Closed-form bounds for a benzenoid C₃₄H₂₀ hydrocarbon of eight rings in the Hubbard model

The molecule is C₃₄H₂₀, with the SMILES c1ccc2c(c1)ccc1cc3cc4c(cc3cc12)c1ccccc1c1ccc2ccccc2c14. Its 34 carbons, numbered in that order, have one π orbital each, and the 41 bonds are 1–2–3–4–5–6, 7–8–…–18, 19–20–…–34, 1–6, 4–18, 5–7, 9–18, 11–16, 13–34, 14–19, 19–24, 25–34 and 28–33. The Hamiltonian is H = −t Σ hᵢⱼ + U Σ nᵢ↑nᵢ↓, where hᵢⱼ = Σσ (c†ᵢσ cⱼσ + h.c.) hops along a bond. Here t = 1 and U = 12, so energies are in units of t.

We bracket E₀, the lowest energy of this finite lattice model with 34 π electrons, from the bond graph and its spectrum. Working figures are rounded, while bounds come from interval arithmetic.

Bounds are rounded outwards (lower ones down, upper ones up), and working figures to the nearest. Gaps and percentages come from the printed bounds.

The graph is bipartite, with the 17 atoms 1, 3, 5, 8, 10, 12, 14, 16, 18, 20, 22, 24, 26, 28, 30, 32 and 34 on one sublattice and 17 on the other, so by Lieb's theorem the ground state has spin 0. Its adjacency matrix A has no zero eigenvalues, and the eigenvalues are ±x, where y = x² solves y¹⁷ − 41y¹⁶ + 758y¹⁵ − … − 2116 = 0. So x = 2.602595, 2.451898, 2.218649, 2.109008, 1.799857, 1.700977, 1.535370, 1.414214, 1.371150, 1.236582, 1.194145, 1.049300, 0.876365, 0.786438, 0.755435, 0.571229 and 0.366772. Dropping the repulsion gives E₀ ≥ −2Σx ≥ −48.080.

Langer and Mattis's bound splits H − 102 by spin, into two copies of Tσ + 3Σsᵢ(nᵢσ − ½), where Tσ is one spin's hopping and sᵢ = 2nᵢ,−σ − 1 = ±1 is conserved. With s the diagonal matrix of those signs, each is at least −½tr√(A² + 9 − 3(As + sA)). Changing sign on one sublattice reverses only the last term, so by concavity it can be dropped:
E₀ ≥ 102 − tr√(A² + 9) ≈ 102 − 2(3.9716 + 3.8745 + 3.7313 + 3.6671 + 3.4985 + 3.4487 + 3.3701 + 3.3166 + 3.2985 + 3.2449 + 3.2289 + 3.1782 + 3.1254 + 3.1014 + 3.0937 + 3.0539 + 3.0223) = −12.4512, and the certified bound is E₀ ≥ −12.452.

Counting closed walks avoids the eigenvalues. From tr A² = 82, Jensen's inequality gives E₀ ≥ 102 − 34√(41/17 + 9) ≥ −12.857. The graph has 41 bonds, 62 two-bond paths, 95 three-bond paths, 14 three-armed stars and eight 6-cycles, so tr A⁴ = 2×41 + 4×62 = 330 and tr A⁶ = 2×41 + 12×62 + 6×95 + 12×14 + 12×8 = 1660. The Gauss rule with these moments of y = x² has nodes at the roots of 1124y² − 7345y + 6805, 1.1176 and 5.4171, with weights 23.7660 and 10.2340. It can only overestimate √(y + 9), whose fourth derivative is negative, so E₀ ≥ −12.454, which recovers 99.5% of the 0.405 that Jensen lost.

For upper bounds, let the two spins fill the negative levels of −A with opposite staggered potentials ±Δ. At Δ = 5.8, with ω = √(x² + Δ²), each eigenvalue ±x contributes −x²/ω to the hopping energy and Δ/ω to the total staggered moment.

x | eigenvalues | ω | x²/ω | Δ/ω
2.602595 | 2 | 6.3572 | 1.0655 | 0.9124
2.451898 | 2 | 6.2970 | 0.9547 | 0.9211
2.218649 | 2 | 6.2099 | 0.7927 | 0.9340
2.109008 | 2 | 6.1715 | 0.7207 | 0.9398
1.799857 | 2 | 6.0728 | 0.5334 | 0.9551
1.700977 | 2 | 6.0443 | 0.4787 | 0.9596
1.535370 | 2 | 5.9998 | 0.3929 | 0.9667
1.414214 | 2 | 5.9699 | 0.3350 | 0.9715
1.371150 | 2 | 5.9599 | 0.3155 | 0.9732
1.236582 | 2 | 5.9304 | 0.2578 | 0.9780
1.194145 | 2 | 5.9217 | 0.2408 | 0.9794
1.049300 | 2 | 5.8942 | 0.1868 | 0.9840
0.876365 | 2 | 5.8658 | 0.1309 | 0.9888
0.786438 | 2 | 5.8531 | 0.1057 | 0.9909
0.755435 | 2 | 5.8490 | 0.0976 | 0.9916
0.571229 | 2 | 5.8281 | 0.0560 | 0.9952
0.366772 | 2 | 5.8116 | 0.0231 | 0.9980

The hopping energy is −13.3756, and the moment per atom is m = 0.96702. Each atom's double occupancy is (1 − mᵢ²)/4, and uneven moments only lower the total, so this spin-density wave's repulsion is at most 102(1 − m²) ≈ 6.6170, and E₀ ≤ −6.758. A self-consistent unrestricted determinant reaches −6.762.

A product of singlets puts the six-electron ground state on the hexagons {1, 2, 3, 4, 5, 6}, {9, 10, 11, 16, 17, 18}, {19, 20, 21, 22, 23, 24} and {25, 26, 27, 28, 33, 34} (at most −1.3998 each) and the two-electron one on 7–8, 12–13, 14–15, 29–30 and 31–32 (6 − √40 = −0.32456 each). The other 12 bonds average to zero, so E₀ ≤ −7.221.

With the product of singlets, −12.452 ≤ E₀ ≤ −7.221, a gap of 72% of that state's binding energy from separate atoms. Redoing the closed-form constructions at other U, with Δ retuned (to 0, the free determinant, for U ≤ 2), gives:

U | E₀ ≥ | ≤ spin-density wave | ≤ product of singlets | gap to the best of these
0.5 | −44.075 | −43.829 | −37.928 | 0.56%
1 | −40.536 | −39.579 | −34.212 | 2.4%
2 | −34.653 | −31.079 | −27.817 | 11%
4 | −26.334 | −18.773 | −18.816 | 40%
8 | −17.151 | −10.004 | −10.553 | 63%
16 | −9.690 | −5.092 | −5.472 | 77%